25 free fermions in a floor plan of nine rectangles

· A · ·
B C D E
F G H I

The lettered columns are 1, 1, 1 and 1 wide, and the rows, from the top, 2, 1 and 2 high. Spinless fermions fill the lowest 25 levels λₙ of the continuum −∇² in their union, which has hard walls. Bound each level and the total energy. Is Weyl's two-term formula a bound?

Bounds are rounded outwards (lower ones down, upper ones up). Gaps and percentages come from the printed numbers.

With area 14, the Li–Yau bound on the sum is 2π×25²/14 ≥ 280.4. Cutting the region into rectangles, and freeing each side that isn't entirely wall, lowers every level. A rectangle's levels are π² times the sum of (half-waves/length)² along x and y:

piece | size | hard on | levels/π²
A | 1×2 | left, right, top | 1 + (1/4)² = 17/16; 1 + (3/4)² = 25/16; too high: 1 + (5/4)² = 41/16
BCDEFGHI | 4×3 | left, right, bottom | (1/4)² + (1/6)² = 13/144; (1/2)² + (1/6)² = 5/18; (1/4)² + (1/2)² = 5/16; (1/2)² + (1/2)² = 1/2; (3/4)² + (1/6)² = 85/144; (1/4)² + (5/6)² = 109/144; (3/4)² + (1/2)² = 13/16; (1/2)² + (5/6)² = 17/18; 1 + (1/6)² = 37/36; 1 + (1/2)² = 5/4; (3/4)² + (5/6)² = 181/144; (1/4)² + (7/6)² = 205/144; (5/4)² + (1/6)² = 229/144; (1/2)² + (7/6)² = 29/18; 1 + (5/6)² = 61/36; (5/4)² + (1/2)² = 29/16; (3/4)² + (7/6)² = 277/144; (5/4)² + (5/6)² = 325/144; (3/2)² + (1/6)² = 41/18; (1/4)² + (3/2)² = 37/16; 1 + (7/6)² = 85/36; (1/2)² + (3/2)² = 5/2; (3/2)² + (1/2)² = 5/2; too high: (3/4)² + (3/2)² = 45/16

Hard partitions raise every level:

piece | size | levels/π²
A | 1×2 | 1 + (1/2)² = 5/4; 1 + 1 = 2; too high: 1 + (3/2)² = 13/4
BCDEFGHI | 4×3 | (1/4)² + (1/3)² = 25/144; (1/2)² + (1/3)² = 13/36; (1/4)² + (2/3)² = 73/144; (3/4)² + (1/3)² = 97/144; (1/2)² + (2/3)² = 25/36; (3/4)² + (2/3)² = 145/144; (1/4)² + 1 = 17/16; 1 + (1/3)² = 10/9; (1/2)² + 1 = 5/4; 1 + (2/3)² = 13/9; (3/4)² + 1 = 25/16; (5/4)² + (1/3)² = 241/144; (1/4)² + (4/3)² = 265/144; 1 + 1 = 2; (5/4)² + (2/3)² = 289/144; (1/2)² + (4/3)² = 73/36; (3/4)² + (4/3)² = 337/144; (3/2)² + (1/3)² = 85/36; (5/4)² + 1 = 41/16; (3/2)² + (2/3)² = 97/36; 1 + (4/3)² = 25/9; (1/4)² + (5/3)² = 409/144; (1/2)² + (5/3)² = 109/36; too high: (7/4)² + (1/3)² = 457/144

Crouzeix–Raviart levels μₙ on triangles of diameter at most h give 1/λₙ ≤ 1/μₙ + (0.1893h)² (Liu). This proves λ₃₁ ≥ 33.8, which lets the Lehmann–Goerisch method turn 30 piecewise polynomial Ritz functions into lower bounds. Level by level, there are four lower bounds and two upper ones:

n | ≥ cut | ≥ enclosing 4×5 box | ≥ Liu | ≥ Lehmann | ≤ Ritz | ≤ partitioned
1 | 0.89 | 1.01 | 1.65 | 1.66007 | 1.66008 | 1.72
2 | 2.74 | 2.19 | 3.51 | 3.52664 | 3.52665 | 3.57
3 | 3.08 | 2.86 | 4.71 | 4.74216 | 4.74217 | 5.01
4 | 4.93 | 4.04 | 6.59 | 6.62054 | 6.62055 | 6.65
5 | 5.82 | 4.16 | 6.67 | 6.70359 | 6.70361 | 6.86
6 | 7.47 | 5.94 | 9.22 | 9.31633 | 9.31636 | 9.94
7 | 8.01 | 6.02 | 9.89 | 9.95216 | 9.95218 | 10.49
8 | 9.32 | 6.93 | 10.85 | 10.92841 | 10.92842 | 10.97
9 | 10.14 | 7.13 | 11.43 | 11.51646 | 11.51648 | 12.34
10 | 10.48 | 8.78 | 12.22 | 12.31609 | 12.31610 | 12.34
11 | 12.33 | 9.10 | 13.89 | 14.00027 | 14.00029 | 14.26
12 | 12.40 | 10.26 | 14.97 | 15.11651 | 15.11655 | 15.43
13 | 14.05 | 10.48 | 15.67 | 15.83165 | 15.83168 | 16.52
14 | 15.42 | 11.44 | 16.33 | 16.50967 | 16.50971 | 18.17
15 | 15.69 | 11.86 | 18.35 | 18.56539 | 18.56541 | 19.74
16 | 15.90 | 12.33 | 19.47 | 19.70765 | 19.70778 | 19.74
17 | 16.72 | 13.42 | 19.54 | 19.73918 | 19.73923 | 19.81
18 | 17.88 | 14.82 | 19.69 | 19.93709 | 19.93716 | 20.02
19 | 18.98 | 15.42 | 22.43 | 22.74749 | 22.74767 | 23.10
20 | 22.27 | 15.81 | 22.95 | 23.29048 | 23.29076 | 23.31
21 | 22.48 | 16.18 | 24.06 | 24.41769 | 24.41797 | 25.30
22 | 22.82 | 16.67 | 24.81 | 25.18147 | 25.18231 | 26.60
23 | 23.30 | 17.00 | 26.14 | 26.55282 | 26.55401 | 27.42
24 | 24.67 | 18.97 | 27.15 | 27.57011 | 27.57132 | 28.04
25 | 24.67 | 19.73 | 28.38 | 28.90082 | 28.90164 | 29.89

Below, bracketing sums the cut and partitioned columns, and the finer Liu row and the last row sum theirs. The other rows are separate runs. Rows with a polynomial degree use Lehmann–Goerisch and Ritz, on meshes that are plain or graded towards the re-entrant corners. Liu's totals are compared with the last upper bound.

method | size | total ≥ | total ≤ | gap/upper | time
bracketing | 2 and 2 pieces | 342 | 408 | 16% | –
Liu, h = 0.45 | 756 edges | 333.6 | – | 16% | 0.2 s
Liu, h = 0.11 | 12528 edges | 390.5 | – | 1.2% | 4.2 s
degree 2 | 229 functions | no bound, as Ritz value 30 is 35.71 | 411.3 | – | 30 ms
degree 3 | 541 functions | 388.0 | 396.4 | 2.1% | 0.1 s
degree 3, graded | 763 functions | 389.0 | 396.1 | 1.8% | 0.1 s
degree 5, graded | 2821 functions | 395.3507 | 395.3561 | 0.0014% | 0.4 s

With perimeter 18, Weyl's (14λ − 18√λ)/(4π) = n − 1/2 gives 2.47, 3.88, 5.17, 6.39, 7.58, 8.74, 9.87, 11.0, 12.1, 13.2, 14.3, 15.4, 16.4, 17.5, 18.6, 19.6, 20.7, 21.7, 22.7, 23.8, 24.8, 25.8, 26.9, 27.9, 28.9. It is over 0.6% too high for n = 1, 2, 3, 5, 8, 9, 10, 11, 12, 13, 14, 17, 18, 20, 21, 22, 23 and 24 and over 0.6% too low for n = 4, 6 and 7, so it bounds the levels from neither side. Its total is 405.